Covering a molecule with small reduced density matrices: 6 electrons in 7 orbitals of the molecule C[SiH]1CC1=O

The molecule C₃H₆OSi (SMILES C[SiH]1CC1=O, with its heavy atoms numbered from the left). Bond lengths in Å: C3–C4 1.50; C4–O 1.20; Si–C4 1.88. We keep 6 electrons in 7 localized RHF/6-31G* orbitals, and freeze the other 40. Filled in the mean field: 1 = σ(C3–C4), 2 = σ(Si–C4), 3 = π(C4–O). Empty: 4 = π*(C4–O), 5 = σ*(Si–C4), 6 = σ*(C3–C4), 7 = outer σ(C3–C4). Outer orbitals lie beyond the valence shells.

H = Σ h_pq E_pq + ½ Σ (pq|rs)(E_pq E_rs − δ_qr E_ps), where E_pq = a_p†a_q + b_p†b_q, and a and b annihilate up and down electrons. Our bounds are for this finite model, defined by these rounded integrals, with h_pq = h_qp, (pq|rs) = (qp|rs) = (rs|pq) and all others zero. Repulsion integrals under 15 were replaced by their mean field. All energies are in millihartree.
h11 = −2962, h22 = −2683, h33 = −2475, h44 = −2325, h55 = −1822, h66 = −1985, h77 = −1326, h12 = −250, h13 = 1, h15 = 41, h16 = 308, h17 = 207, h25 = 438, h26 = 65, h27 = −144, h34 = −249, h45 = 4, h46 = 6, h47 = 1, h56 = 43, h57 = 169, h67 = −36
(11|11) = 705, (11|22) = 409, (11|33) = 345, (11|44) = 441, (11|55) = 360, (11|66) = 628, (11|77) = 439, (22|22) = 599, (22|33) = 341, (22|44) = 429, (22|55) = 475, (22|66) = 406, (22|77) = 417, (33|33) = 588, (33|44) = 530, (33|55) = 310, (33|66) = 362, (33|77) = 347, (44|44) = 570, (44|55) = 376, (44|66) = 450, (44|77) = 399, (55|55) = 426, (55|66) = 361, (55|77) = 360, (66|66) = 615, (66|77) = 421, (77|77) = 390
(12|12) = 18, (14|14) = 25, (16|16) = 148, (17|17) = 54, (24|24) = 33, (25|25) = 112, (26|26) = 17, (27|27) = 42, (34|34) = 154, (45|45) = 18, (46|46) = 25, (56|56) = 17, (57|57) = 40, (67|67) = 29
(11|12) = 33, (11|17) = −125, (11|25) = −91, (11|26) = −32, (11|27) = 43, (11|34) = 93, (11|57) = −34, (11|67) = 37, (22|12) = 27, (22|15) = −21, (22|16) = −78, (22|17) = −25, (22|25) = −88, (22|27) = 57, (22|34) = 89, (22|57) = −93, (33|16) = −76, (33|17) = −16, (33|25) = −84, (33|34) = −95, (33|56) = −31, (33|57) = −21, (44|12) = 19, (44|16) = −104, (44|17) = −42, (44|25) = −120, (44|27) = 42, (44|56) = −16, (44|57) = −51, (55|12) = 17, (55|15) = −15, (55|16) = −65, (55|17) = −25, (55|25) = −55, (55|27) = 47, (55|34) = 62, (55|57) = −64, (66|12) = 24, (66|17) = −101, (66|25) = −101, (66|26) = −24, (66|27) = 45, (66|34) = 81, (66|57) = −41, (66|67) = 34, (77|16) = −62, (77|17) = −48, (77|25) = −83, (77|27) = 30, (77|34) = 52, (77|57) = −50, (77|67) = 15
(14|24) = 16, (14|46) = −23, (16|17) = 15, (16|25) = 49, (16|27) = −17, (16|34) = −29, (16|57) = 28, (16|67) = −34, (17|25) = 20, (17|34) = −22, (17|67) = −20, (23|24) = 19, (24|45) = −22, (25|27) = −43, (25|34) = −35, (25|57) = 40, (27|34) = 24, (27|57) = −24, (34|57) = −32, (34|67) = 22

We want to raise a lower bound on the energy E of the lowest singlet by treating small clusters of orbitals exactly. Which clusters should they be, and how much does it matter that they agree where they overlap? The variational 2-RDM (two-electron reduced density matrix) lower bound, or bootstrap, is a semidefinite program. Its unknowns are the one- and two-body moments (expectation values), and it minimizes ⟨H⟩ under conditions that the true state meets. The moments that it finds, the minimizer, need not be those of any state. They can be taken real, and averaged over spin rotations. We start with the sum rules ⟨N⟩ = 6, ⟨E_pq N⟩ = 6⟨E_pq⟩ and ⟨S²⟩ = 0, and with ⟨O†O⟩ ≥ 0 for every O that removes two electrons (the P condition), adds two (Q) or moves one (G). At each step we try several further conditions, and keep the cheapest that gains at least half as much as the best.

For orbital 1, say, α1 = a1†a1, β1 = b1†b1, α1′ = 1 − α1, n1 = E11, m1 = 2 − n1, S1 is its spin, and s1 and d1 project on single and double occupation. A configuration lists the number of electrons in each orbital. The upper bound comes from a truncated configuration-interaction (CI) trial state, here multireference CISD (up to two electrons moved from 2220000 or 2202000), at −10065.691. Its main configurations, with their weights rounded down, are 2220000 95.2%, 2202000 2.6%, 2020200 0.65%, 0220020 0.51%, 1120110 0.17%, 2211000 0.13%. We build several such states with the help of full CI, which is affordable here, and pick one with a small error. Full CI also guides the search, by showing how much is left to gain. Numbers are computed in floating point unless they are called proved. Proved bounds are rounded outwards. Unproved energies and gains can be off by 1 in their last digit, as we round them so that they add up. Working uses the printed numbers, an expectation value given without working uses the unrounded moments, and a 0 may be a small number rounded.

Step 1. P, Q and G give −10071.056, which leaves a gap of 5.365. We show a few of the moments, rounded, in units of 10⁻⁴. We mostly pick ones that differ a lot from the trial state's, or that a test below depends on.
moment | meaning | trial state | minimizer
d4 | π*(C4–O) doubly occupied | 278 | 310
m2m3 | holes in σ(Si–C4) times holes in π(C4–O) | 31 | 188
m3n5 | holes in π(C4–O) times electrons in σ*(Si–C4) | 25 | 175
n4n5 | electrons in π*(C4–O) times electrons in σ*(Si–C4) | 25 | 186
E52² | a pair from σ(Si–C4) to σ*(Si–C4) | −1626 | −1791
E61² | a pair from σ(C3–C4) to σ*(C3–C4) | −1441 | −1571
E42E23 | electrons from σ(Si–C4) to π*(C4–O) and from π(C4–O) to σ(Si–C4) | −2 | −58
Against the trial state, the minimizer changes the terms of H that move no electrons by +8.01. Among the others, it saves most on moving a pair from σ(C3–C4) to σ*(C3–C4) (−1.92), then a pair from σ(Si–C4) to σ*(Si–C4) (−1.84), then two electrons from σ(C3–C4) and σ(Si–C4) to π*(C4–O) (−1.25).
With K = n4 + n5 + n6 + n7 electrons excited, ⟨K(K − 1)⟩/⟨K⟩ would be 1 for double excitations alone. It is 1.03 in the trial state and 1.73 in the minimizer, whose excitations come in larger bunches.

Erdahl's T1 condition is ⟨O†O + OO†⟩ ≥ 0 for any sum O of products of three annihilators. The three-body terms cancel. T2 is like T1, but for products of a creator followed by two annihilators. The negative eigenvalues of the whole T1 matrix, over spin orbitals, add up to −1455 in those units, with most weight on products of the orbitals 235 (9%), 146 (8%), 245 (7%) and 234 (5%). Those of T2 add up to −6980, led by 4†25 (3%), 3†16 (3%), 4†34 (3%) and 3†25 (3%).

To find the numbered tests, we scan thousands of simple inequalities at the minimizer, and pick a few that it breaks, favouring short ones with a large estimated gain.

(1) This tests the amplitude for moving an electron from π(C4–O) to π*(C4–O) with the T2 operators u = b4†a3a4 and v = b2†a2a4, writing (u,v) for ⟨u†v + vu†⟩.
(u,u) = ⟨α3α4β4′ + α3′α4′β4⟩ = ⟨α4 − α3′α4 + α3′β4 − α4β4⟩ = 324 − 318 + 302 − 310 = −2, which is already impossible
(v,v) = ⟨α2β2′α4 + α2′β2α4′⟩ = ⟨α2′ − α2′β2′ − α2′α4 + β2′α4⟩ = 129 − 108 − 50 + 54 = 25
(u,v) = ⟨−a2†b4†b2a3⟩ = 22
For O = 2u − v, (O,O) = 4(−2) + 25 − 4(22) = −71, which is impossible. The trial state gives 23.1.

We can ask that a few orbitals have a positive reduced density matrix, with only the electron numbers and spins that the other orbitals can complete. Its higher moments are new unknowns, shared with any other condition on those orbitals.
A condition's cost is its number of Lagrange multipliers: one for an equation or inequality, and r(r + 1)/2 for each spin block with r rows, which makes 3724 for P, Q and G. Its least eigenvalue is that of its matrix at the current minimizer, in the moments' units, with a row for each distinct product of operators. Its gain is the rise in the bound when we add it and solve again. A density matrix has a row for each allowed state. Higher moments are chosen to make the least eigenvalue as large as possible, even where kept conditions share them.
We rank the small sets of orbitals by an estimate of their gain, and try the leading ones and a few others. Once we have kept two sets of four orbitals, we rank only sets of three, and try a set of four only if a test points to it or it was a runner-up in the last step.
condition | cost | least eigenvalue | gain
density matrix of {1,2,3} | 105 | −3.8 | 0.338
density matrix of {1,2,6} | 105 | −1.4 | 0.460
density matrix of {2,3,4} | 105 | −2.7 | 0.480
density matrix of {3,4,5} | 105 | −1.8 | 0.295
density matrix of {1,2,3,4} | 902 | −1.6 | 2.134
density matrix of {1,2,5,6} | 902 | −0.76 | 1.477
We keep the density matrix of {1,2,3,4}, and the gap falls to 3.231.

T2′ extends T2 by letting each of its two squares add its own single annihilators, on any of the same orbitals, to O. Braces limit O to some orbitals. Doublet or quartet limits O to that spin. An independent density matrix keeps its higher moments to itself, which matters only if it has two or more orbitals in common with another. Three-positivity is ⟨O†O⟩ ≥ 0 for every O with terms of degree one and three, with the three-body moments as new unknowns.
How much of that density matrix was needed? Each of these follows from it, and is tried in its place.
condition | cost | least eigenvalue | gain | part of its gain
T1 on {1,2,3,4} | 220 | −27 | 0.840 | 39%
quartet T2 on {1,2,3,4} | 300 | −37 | 0.901 | 42%
density matrices of {1,2,3}, {1,2,4}, {1,3,4} and {2,3,4} | 420 | −3.8 | 1.037 | 49%
independent density matrices of {1,2,3}, {1,2,4}, {1,3,4} and {2,3,4} | 420 | – | 0.939 | 44%
T2′ on {1,2,3,4} | 2928 | −62 | 1.837 | 86%
T1 on {1,2,3,4} plus T2′ on {1,2,3,4} | 3148 | – | 1.838 | 86%
three-positivity on {1,2,3,4} | 5732 | −47 | 2.024 | 95%

Step 2. The unit is now 10⁻⁵.
moment | meaning | trial state | minimizer
d6 | σ*(C3–C4) doubly occupied | 547 | 620
m1m3 | holes in σ(C3–C4) times holes in π(C4–O) | 180 | 950
m3n5 | holes in π(C4–O) times electrons in σ*(Si–C4) | 251 | 940
S5·S6 | spin correlation of σ*(Si–C4) and σ*(C3–C4) | 2 | −88
E61E52 | electrons from σ(C3–C4) to σ*(C3–C4) and from σ(Si–C4) to σ*(Si–C4) | −8388 | −9600
⟨K(K − 1)⟩/⟨K⟩ is 1.40, against 1.03 in the trial state.

(2) W = 2 S1·S6 + S5·S6 vanishes unless σ*(C3–C4) has an unpaired electron. If only orbital 1 has one too, W ≥ −3/2, and if only 5 has, W ≥ −¾. If both have, W is ¾ in the quartet and −¾ ± ½√3 in the doublets. So, rounding down, W ≥ −(13/8) s6.
⟨(13/8) s6 + 2 S1·S6 + S5·S6⟩ = (13/8)(264) + 2(−196) + (−88) = −51, which is impossible. The trial state gives 46.

(3) This tests the amplitude for moving two electrons from σ(C3–C4) and σ*(Si–C4) to σ(Si–C4) and σ*(C3–C4) with the T2 operators u = b6†b2a6 and v = b6†a1b5.
(u,u) = ⟨β2α6β6′ + β2′α6′β6⟩ = ⟨α6 − β2′α6 + β2′β6 − α6β6⟩ = 752 − 219 + 175 − 620 = 88
(v,v) = ⟨α1β5β6′ + α1′β5′β6⟩ = ⟨β5 − α1′β5 + α1′β6 − β5β6⟩ = 1045 − 225 + 613 − 170 = 1263
(u,v) = ⟨−a6†b2†b5a1⟩ = −428
For O = 3u + v, (O,O) = 9(88) + 1263 + 6(−428) = −513, which is impossible. The trial state gives 165.

condition | cost | least eigenvalue | gain if independent | gain
density matrix of {1,2,5} | 105 | −7.7 | 0.135 | 0.147
density matrix of {1,2,6} | 105 | −7.3 | 0.209 | 0.247
density matrix of {1,5,6} | 105 | −7.1 | – | 0.130
density matrix of {2,5,6} | 105 | −6.4 | – | 0.067
density matrix of {4,5,7} | 105 | −0.68 | – | 0.001
density matrix of {1,2,5,6} | 902 | −5.1 | 0.744 | 0.745
density matrix of {1,2,5,7} | 902 | −3.7 | 0.975 | 0.991
We keep the density matrix of {1,2,5,7}, and the gap falls to 2.240.

Step 3. The unit is now 10⁻⁴.
moment | meaning | trial state | minimizer
m1m3 | holes in σ(C3–C4) times holes in π(C4–O) | 18 | 83
m1n6 | holes in σ(C3–C4) times electrons in σ*(C3–C4) | 240 | 270
m3n6 | holes in π(C4–O) times electrons in σ*(C3–C4) | 13 | 65
n5n6 | electrons in σ*(Si–C4) times electrons in σ*(C3–C4) | 18 | 50
E61² | a pair from σ(C3–C4) to σ*(C3–C4) | −1441 | −1507
⟨K(K − 1)⟩/⟨K⟩ is 1.27, against 1.03 in the trial state.

The negative eigenvalues of T1 add up to −492, led by 146 (11%), 235 (10%), 234 (7%) and 345 (6%). Those of T2 add up to −2050, led by 3†16 (5%), 4†34 (3%), 4†25 (3%) and 5†16 (3%).

(4) This tests the amplitude for moving two electrons from σ(C3–C4) and σ*(Si–C4) to σ(Si–C4) and σ*(C3–C4) with the T2 operators u = a5†a1a6, v = b6†b2a6 and w = b6†a1b5.
(u,u) = ⟨α1α5′α6 + α1′α5α6′⟩ = ⟨α6 + α1′α5 − α1′α6 − α5α6⟩ = 75 + 11 − 74 − 13 = −1, which is already impossible
(v,v) = ⟨β2α6β6′ + β2′α6′β6⟩ = ⟨α6 − β2′α6 + β2′β6 − α6β6⟩ = 75 − 13 + 12 − 61 = 13
(w,w) = ⟨α1β5β6′ + α1′β5′β6⟩ = ⟨β5 − α1′β5 + α1′β6 − β5β6⟩ = 103 − 12 + 61 − 13 = 139
(u,v) = ⟨a1†b6†b2a5⟩ = −3
(u,w) = ⟨a6†b6†b5a5⟩ = 15
(v,w) = ⟨−a6†b2†b5a1⟩ = −43
For O = 4u − 2v − w, (O,O) = 16(−1) + 4(13) + 139 − 16(−3) − 8(15) + 4(−43) = −69, which is impossible. The trial state gives 41.

condition | cost | least eigenvalue | gain if independent | gain
density matrix of {1,2,6} | 105 | −0.21 | 0.118 | 0.121
density matrix of {1,5,6} | 105 | −0.49 | 0.094 | 0.102
density matrix of {1,6,7} | 105 | −0.30 | 0.094 | 0.100
density matrix of {2,3,6} | 105 | 0.54 | 0.000 | 0.000
density matrix of {2,5,6} | 105 | −0.49 | 0.043 | 0.050
density matrix of {1,2,5,6} | 902 | −0.26 | 0.417 | 0.504
We keep the density matrix of {1,2,5,6}, and the gap falls to 1.736.

In one more step we solve with 4 conditions, but the one that we would keep narrows the gap by only 4%. We stop without it.

These three additions cost 2706. Leaving out each addition in turn would lose 1.327, 0.750 and 0.504. For comparison, P, Q and G would leave 2.750 with the density matrices of all triples at a cost of 3675, or 2.035 with all of T1 at a cost of 6958, or 0.609 with all of T2′ at a cost of 74781.

For the conditions that we kept, the Lagrange multipliers write H as a constant plus terms with nonnegative expectation values (a sum-of-squares certificate, too long to print). Rounding them and the trial state, checking in exact arithmetic and rounding the result outwards proves −10067.428 ≤ E ≤ −10065.690.
Evaluating the certificate in the trial state shows where the remaining gap is, rounded so as to add up: 0.188 in P, 0.103 in Q, 1.138 in G, 0.177 in the density matrix of {1,2,3,4}, 0.058 in the density matrix of {1,2,5,7} and 0.072 in the density matrix of {1,2,5,6}. Full CI gives −10066.223, so 0.532 of the gap is the trial state's own error.